A renormalized lower bound for the spin-½ Ising chain with a field along z and off-diagonal exchange

Each site n ∈ ℤ has a spin Sₙ of length ½ (ħ = 1), and

H = Σₙ [SˣₙSˣₙ₊₁ − 0.5 Sᶻₙ + 0.5 (SᶻₙSˣₙ₊₁ + SˣₙSᶻₙ₊₁)].

Bound the ground-state energy per site, e, by consistent marginals that a matrix-product tensor compresses.

Bounds are rounded outwards (lower ones down, upper ones up). Gaps come from the printed numbers.

Take the matrix-product state with A(↑) = [[25, 2], [−2, −12]] and A(↓) = [[−4, 13], [−13, 3]]. On the entries 11, 12, 22 of a symmetric M, its transfer map M → ΣAMAᵀ is [[641, −4, 173], [2, −485, 15], [173, −30, 153]], with leading eigenvalue 696.04. Contracting with the left and right fixed points [[0.759, −0.004], [−0.004, 0.241]] and [[0.759, 0.004], [0.004, 0.241]] (shown rounded) gives ⟨SˣₙSˣₙ₊₁⟩ = −0.1088, ⟨Sᶻₙ⟩ = 0.3395 and ⟨SᶻₙSˣₙ₊₁ + SˣₙSᶻₙ₊₁⟩ = −0.1813, so e ≤ −0.3692. Bond dimension χ = 32 gives e ≤ −0.370353. The best product state found has −0.356348, which puts the correlation energy at about 0.014005. Gaps to −0.370353, in brackets below, are fractions of that.

Minimizing the energy over density matrices of a window whose left and right marginals agree gives e ≥ −0.434 on 2 sites (454%), −0.392 on 3 (155%), −0.382 on 4 (83%), −0.3774 on 5 (50%), −0.3752 on 6 (35%) and −0.3737 on 7 (24%), the last in 4 s.

Beyond six sites, keep only ω = (1⊗W⊗1)ρ(1⊗W⊗1)ᵀ, of side 4χ², where W sends the inner spins to the product of their matrices: ↑↑ → [[621, 26], [−26, 140]], ↑↓ → [[−126, 331], [164, −62]], ↓↑ → [[−126, −164], [−331, −62]], ↓↓ → [[−153, −13], [13, −160]], and so on. If R and L multiply in one more spin's matrix on the right and on the left, the next length's ω′ ⪰ 0 has tr_right ω′ = (1⊗R)ω(1⊗R)ᵀ and tr_left ω′ = (L⊗1)ω(L⊗1)ᵀ. The true state meets all these conditions whatever the tensor, so each entry below is a lower bound on e. A column ends when it stalls, closes the gap or reaches a preset length.

sites | side of ρ | the tensor above | a χ = 3 tensor with energy −0.36984 | a χ = 4 tensor with energy −0.370333
8 | 256 | −0.3729 (18%), 0.3 s | −0.3729 (18%), 0.8 s | −0.3729 (18%), 4 s
12 | 4096 | −0.3715 (8.2%), 0.4 s | −0.37135 (7.1%), 2 s | −0.37135 (7.1%), 16 s
16 | 65536 | −0.37097 (4.4%), 0.6 s | −0.37085 (3.5%), 3 s | −0.37085 (3.5%), 27 s
24 | 2²⁴ | −0.37075 (2.8%), 0.9 s | −0.37053 (1.3%), 5 s | −0.37052 (1.2%), 61 s
32 | 2³² | −0.37071 (2.5%), 1 s | −0.370435 (0.59%), 8 s | not run

Compression leaves a gap of 0.000082 at best in this table, 41 times smaller than the 0.003347 of seven full sites. A random χ = 2 tensor gives −0.3717 (9.6%) on 12 sites. Altogether −0.370435 ≤ e ≤ −0.370353. The lower bound comes from the table's entry for 32 sites and χ = 3, and the upper from the state with χ = 32, by separate certificates that are not printed.

uncertified mean | optimum on 32 sites, χ = 3 | a trial state of large χ
SˣₙSˣₙ₊₁ | −0.1197 | −0.1183
Sᶻₙ | 0.3137 | 0.3162
SᶻₙSˣₙ₊₁ + SˣₙSᶻₙ₊₁ | −0.1877 | −0.1879